Moment hierarchy for the transverse-field Ising antiferromagnet on the triangle-decorated hyperhoneycomb lattice, J = (1, 1, 1, 1), h = 0.8

Spins 1/2 with Pauli matrices X, Y, Z sit on the infinite hyperhoneycomb lattice with an extra site joined to both ends of every bond. Its 3D cell has ten sites (A1 to A4, B1, B2, C1 to C4), and A4(0,0,1) is A4 shifted by (0,0,1) cells. Each cell's 18 bonds form four symmetry classes:
class 1, J₁ = 1: A1–A4(0,0,1), A2–A3 (original bonds, making dimers)
class 2, J₂ = 1: A1–B1, A2–B2, A3–B2, A4–B1(0,0,−1) (making three-site paths)
class 3, J₃ = 1: A1–A2, A1–A2(0,1,0), A3–A4, A3–A4(1,0,0) (original bonds, making chains)
class 4, J₄ = 1: A1–C1, A1–C2, A2–C1, A2–C2(0,−1,0), A3–C3(1,0,0), A3–C4, A4–C3, A4–C4 (making chains)
H = Σ J ZᵢZⱼ − h Σ Xᵢ counts each bond once, with h = 0.8. Bound the ground-state energy per site, e.

Bounds and proved ranges are rounded outwards (lower ends down, upper ends up). Gaps and percentages come from the printed numbers.

Let z₁, z₂, z₃, z₄ be the means of ⟨ZZ⟩ over each class and x(A), x(B), x(C) those of ⟨X⟩ over each letter's sites. Then e = 0.2 z₁ + 0.4 z₂ + 0.4 z₃ + 0.8 z₄ − 0.32 x(A) − 0.16 x(B) − 0.32 x(C). Squares give a first bound. Products are symmetrized, so that anticommuting strings cancel, and a string outside H is bounded by ±1.
Call A1 site 0 and A4(0,0,1), B1, A2, A2(0,1,0), C1, C2 sites 1 to 6, with T₁ = Z₀Z₁, T₂ = Z₀Z₂, T₃ = Z₀Z₃+Z₀Z₄, T₄ = Z₀Z₅+Z₀Z₆ and T₅ = X₀. For V = −1.3 − 0.5 T₁ − 0.4 T₂ − 0.1 T₃ + T₅,
  0 ≤ V² = 1.69 + 1.3 T₁ + 1.04 T₂ + 0.26 T₃ − 2.6 T₅ + 0.25 T₁² + 0.4 T₁T₂ + 0.1 T₁T₃ − T₁T₅ + 0.16 T₂² + 0.08 T₂T₃ − 0.8 T₂T₅ + 0.01 T₃² − 0.2 T₃T₅ + T₅².
On average T₁ = z₁, T₂ = z₂, T₃ = 2z₃, T₅ = x(A), T₁² = 1, T₁T₂ = z₂, T₁T₃ ≤ 2, T₁T₅ = 0, T₂² = 1, T₂T₃ ≤ 2, T₂T₅ = 0, T₃² ≤ 4, T₃T₅ = 0 and T₅² = 1, so 1.3 z₁ + 1.44 z₂ + 0.52 z₃ − 2.6 x(A) ≥ −3.5.
Call B1 site 0 and A1, A4(0,0,1) sites 1 to 2, with T₁ = Z₀Z₁+Z₀Z₂ and T₂ = X₀. For V = −1.2 − 0.6 T₁ + T₂,
  0 ≤ V² = 1.44 + 1.44 T₁ − 2.4 T₂ + 0.36 T₁² − 1.2 T₁T₂ + T₂².
On average T₁ = 2z₂, T₂ = x(B), T₁² = 2 + 2z₁, T₁T₂ = 0 and T₂² = 1, so 0.72 z₁ + 2.88 z₂ − 2.4 x(B) ≥ −3.16.
Call C1 site 0 and A1, A2 sites 1 to 2, with T₁ = Z₀Z₁+Z₀Z₂ and T₂ = X₀. For V = 1.2 + T₁ − 0.8 T₂,
  0 ≤ V² = 1.44 + 2.4 T₁ − 1.92 T₂ + T₁² − 1.6 T₁T₂ + 0.64 T₂².
On average T₁ = 2z₄, T₂ = x(C), T₁² = 2 + 2z₃, T₁T₂ = 0 and T₂² = 1, so 2z₃ + 4.8 z₄ − 1.92 x(C) ≥ −4.08.
Multiplying by 0.1169, 1/15 and 1/6 and adding gives e ≥ −1.29982 + R, with the remainder R = 0.00003 z₁ + 0.03967 z₂ + 0.00588 z₃ − 0.01606 x(A) (rounded away from zero). Since z₁ ≥ −1, z₂ ≥ −1, z₃ ≥ −1 and x(A) ≤ 1, R ≥ −0.06164. So e ≥ −1.3615.

Any state bounds e from above. These repeat a unit along the given cell vectors, perhaps with commuting or disjoint gates on top, so that interval arithmetic can evaluate them on the infinite lattice.
optimized unit | repeated by | e ≤
ten unentangled spins | (1,0,0) (0,1,0) (0,0,1) | −1.1226
ten spins with 18 commuting gates exp(−iθSᶻSᶻ), one a bond, in local axes | (1,0,0) (0,1,0) (0,0,1) | −1.1388
two 10-site clusters | (1,1,0) (1,0,−1) (1,−1,0) | −1.1377
two 10-site clusters joined by five 4-site gates | (1,1,0) (1,0,−1) (1,−1,0) | −1.1487

The matrix ⟨P†Q⟩ over any list of operators is positive semidefinite in every state. A ground state averaged over symmetries keeps its energy, so entries can be equated under translations and 16 point operations, and many vanish or coincide by spin symmetries and time reversal. Optimizing over the remaining entries, or moments, is a semidefinite program, whose dual certificate is verified in interval arithmetic. Lists are centred on A1, B1 and C1, with 1 included, and reach is the sum of an operator's sites' distances from the centre, in bonds. For example, with A1, A4(0,0,1), B1, A2 as sites 0 to 3, the matrix's real part includes
P \ Q | Z₀ | Z₁ | Z₂ | Z₃ | iY₀
Z₀ | 1 | z₁ | z₂ | z₃ | x(A)
Z₁ | z₁ | 1 | z₂ | ⟨Z₁Z₃⟩ | 0
Z₂ | z₂ | z₂ | 1 | ⟨Z₂Z₃⟩ | 0
Z₃ | z₃ | ⟨Z₁Z₃⟩ | ⟨Z₂Z₃⟩ | 1 | 0
iY₀ | x(A) | 0 | 0 | 0 | 1

rung | operators added (how many at each centre) | moments | e ≥ | relative gap to −1.1487 | seconds
1 | X, Y, Z to reach 1 (21+9+9); H's own bond strings to reach 1 (6+2+2) | 52 | −1.2309 | 7.2% | <0.1
2 | X, Y, Z to reach 3 (129+81+81); H's own bond strings to reach 3 (21+11+11) | 568 | −1.2114 | 5.5% | 0.4
3 | other Pauli strings on bonds to reach 2 (72+24+24) | 1325 | −1.1575 | 0.77% | 2
4 | X, Y, Z to reach 4 (273+177+177); H's own bond strings to reach 4 (27+15+15); other Pauli strings on bonds to reach 4 (216+120+120) | 4411 | −1.1550 | 0.55% | 38

Starting from rung 3's −1.1575, each group of operators is either dropped or extended by one shell, and the extensions' gains were used to choose rung 4:
operators | e ≥ if dropped | next reach (how many) | moments | e ≥ if extended
X, Y, Z | −1.1668 | 4 (273+177+177) | 2410 | −1.1569
H's own bond strings | −1.1705 | 4 (27+15+15) | 1408 | −1.1575
other Pauli strings on bonds | −1.2114 | 3 (168+88+88) | 2361 | −1.1554
Dropping other Pauli strings on bonds costs most, 0.0539 or 613% of that rung's gap. Of the extensions that were run, that of other Pauli strings on bonds gains most, 0.0021 or 24% of that rung's gap.

Rung 4 raises the −1.3615 worked out above to −1.1550, with a separate certificate that isn't printed. So −1.1550 ≤ e ≤ −1.1487, which is 0.0261 to 0.0324 below the unentangled state's −1.1226. Minimizing and maximizing a mean under rung 3 and e ≤ −1.1487 bounds it too.
symmetry-averaged mean | rung 4, uncertified | best trial state | proved range
z₁ | −0.665 | −0.708 | −0.867 to −0.352
z₂ | −0.122 | −0.101 | −0.269 to −0.027
z₃ | −0.665 | −0.714 | not run
z₄ | −0.122 | −0.098 | not run
x(A) | 0.491 | 0.447 | not run
x(B) | 0.943 | 0.957 | not run
x(C) | 0.943 | 0.959 | 0.854 to 0.991
ZZ on A1–B2 (2 steps) | 0.028 | not run | −0.089 to 0.211
ZZ on A1–C1(0,1,0) (2 steps) | 0.028 | not run | −0.101 to 0.222
ZZ on A1–B1(0,1,0) (3 steps) | −0.007 | not run | −0.247 to 0.169
ZZ on A1–C3(1,0,1) (3 steps) | −0.007 | not run | not run
ZZ on A1–A1(1,0,0) (4 steps) | 0.602 | not run | not run

At other values of h, rung 3 and a state with commuting gates, its repeating unit and angles chosen afresh for each row, give these bounds, beside some of the rung's uncertified means:
h | e ≥ | e ≤ | relative gap | x(A) | x(B) | x(C) | ZZ on A1–B2
0.2 | −0.7292 | −0.7238 | 0.75% | 0.24 | 0.95 | 0.95 | 0.01
0.4 | −0.8652 | −0.8551 | 1.2% | 0.33 | 0.94 | 0.94 | 0.02
0.6 | −1.0080 | −0.9935 | 1.5% | 0.41 | 0.94 | 0.94 | 0.02
1 | −1.3138 | −1.2910 | 1.8% | 0.58 | 0.94 | 0.94 | 0.04
1.2 | −1.4766 | −1.4503 | 1.8% | 0.66 | 0.94 | 0.94 | 0.04
1.6 | −1.8205 | −1.7933 | 1.5% | 0.79 | 0.95 | 0.95 | 0.05